A one-dimensional mixture of two Bose gases and one Fermi gas with contact repulsion

Spinless particles fill an infinite line, with ħ = 1, total density 1 and pair potentials λc δ(x − x′). We bound the ground-state energy per particle, E, at λ = 0.05, 0.2, 1 and 2.

Species | Density | Mass | c with A | c with B | c with C
A (boson) | 0.7 | 1 | 2 | 2 | 1
B (boson) | 0.1 | 0.5 | 2 | 3 | 2
C (fermion) | 0.2 | 1 | 1 | 2 | –

Bounds on E and e(γ) are rounded outwards (lower ones down, upper ones up). Gaps come from the printed numbers.

A Lieb–Liniger gas of density n, inverse mass μ and coupling g has the energy density μn³e(γ)/2, with γ = g/(μn). Here e rises from γ at weak coupling to π²/3, and is enclosed from its integral equation, at the unrounded γ. The lowest state of any symmetry is bosonic, so this is a lower bound for any set of species that share μ and g. Split H into such pieces, where the μ's of those that hold a species add to at most its 1/mass, and the g's of those that hold a pair to at most its λc. The pieces' energies add to a lower bound. Like fermions never meet, so their coupling counts as ∞.

λ | Piece | n | μ | g | γ | e(γ) ≥ | Energy
0.05 | ABC | 1 | 0.17 | 0.05 | 0.294 | 0.2319 | 0.01971
0.05 | AB | 0.8 | 0.83 | 0.05 | 0.0753 | 0.06689 | 0.01421
0.05 | BC | 0.3 | 0.031 | 0.05 | 5.38 | 1.828 | 0.00077
0.05 | C | 0.2 | 0.799 | ∞ | ∞ | 3.289 | 0.01051
So E ≥ 0.0452.
0.2 | ABC | 1 | 0.44 | 0.2 | 0.455 | 0.3377 | 0.07429
0.2 | AB | 0.8 | 0.558 | 0.2 | 0.448 | 0.3336 | 0.04765
0.2 | BC | 0.3 | 0.13 | 0.2 | 5.13 | 1.789 | 0.00314
0.2 | C | 0.2 | 0.43 | ∞ | ∞ | 3.289 | 0.00566
So E ≥ 0.1307.
1 | ABC | 1 | 0.56 | 1 | 1.79 | 0.9733 | 0.2725
1 | AB | 0.8 | 0.438 | 1 | 2.85 | 1.312 | 0.1471
1 | BC | 0.3 | 0.438 | 0.998 | 7.60 | 2.106 | 0.0125
1 | B | 0.1 | 0.564 | 0.002 | 0.0355 | 0.03270 | 9×10⁻⁶
1 | C | 0.2 | 0.002 | ∞ | ∞ | 3.289 | 0.00003
So E ≥ 0.432. Unused coupling: BC 0.002.
2 | ABC | 1 | 0.61 | 2 | 3.28 | 1.422 | 0.4337
2 | AB | 0.8 | 0.389 | 2 | 6.43 | 1.974 | 0.1966
2 | BC | 0.3 | 0.389 | 1.85 | 15.9 | 2.603 | 0.0137
2 | B | 0.1 | 0.612 | 0.15 | 2.45 | 1.196 | 0.0004
2 | C | 0.2 | 0.001 | ∞ | ∞ | 3.289 | 0.00001
So E ≥ 0.644. Unused coupling: BC 0.15.

From above, a group of species shares one Lieb–Liniger wavefunction, with μ averaged over its particles and g over its pairs. Groups that overlap are independent, and add the mean field λc n n′ for each two of their species. Separate domains divide the line; n is then the density inside one, and its energy is weighted by its share.

λ | Group | Domain (share) | n | μ | g | γ | e(γ) ≤ | Energy
0.05 | AB | 1 (1) | 0.8 | 1.125 | 0.10078125 | 0.112 | 0.09690 | 0.02791
0.05 | C | 1 (1) | 0.2 | 1 | ∞ | ∞ | 3.290 | 0.01316
Mean field adds 0.00900, so E ≤ 0.0501.
0.2 | AB | 1 (1) | 0.8 | 1.125 | 0.403125 | 0.448 | 0.3336 | 0.09608
0.2 | C | 1 (1) | 0.2 | 1 | ∞ | ∞ | 3.290 | 0.01316
Mean field adds 0.03600, so E ≤ 0.1453.
1 | A | 1 (0.87) | 70/87 | 1 | 2 | 2.49 | 1.208 | 0.2737
1 | C | 1 (0.87) | 20/87 | 1 | ∞ | ∞ | 3.290 | 0.0174
1 | B | 2 (0.13) | 10/13 | 2 | 3 | 1.95 | 1.033 | 0.0611
Mean field adds 0.1609, so E ≤ 0.514.
2 | A | 1 (0.87) | 70/87 | 1 | 4 | 4.97 | 1.765 | 0.3999
2 | C | 1 (0.87) | 20/87 | 1 | ∞ | ∞ | 3.290 | 0.0174
2 | B | 2 (0.13) | 10/13 | 2 | 6 | 3.90 | 1.564 | 0.0925
Mean field adds 0.3218, so E ≤ 0.832.

Method | λ = 0.05 | λ = 0.2 | λ = 1 | λ = 2
E ≥, pieces of one species (0.02 s per λ) | 0.0344 | 0.0846 | 0.241 | 0.338
E ≥, pieces of up to two species (0.06 s) | 0.0416 | 0.1171 | 0.377 | 0.550
E ≥, pieces of up to three species (0.07 s) | 0.0452 | 0.1307 | 0.432 | 0.644
E ≤, all independent | 0.0505 | 0.1487 | 0.562 | 0.979
E ≤, one group | 1.8095 | 1.8095 | 1.810 | 1.810
E ≤, all apart | 0.1116 | 0.2599 | 0.684 | 0.961
E ≤, best grouping | 0.0501 | 0.1453 | 0.514 | 0.832
best gap/upper bound | 9.8% | 10% | 16% | 23%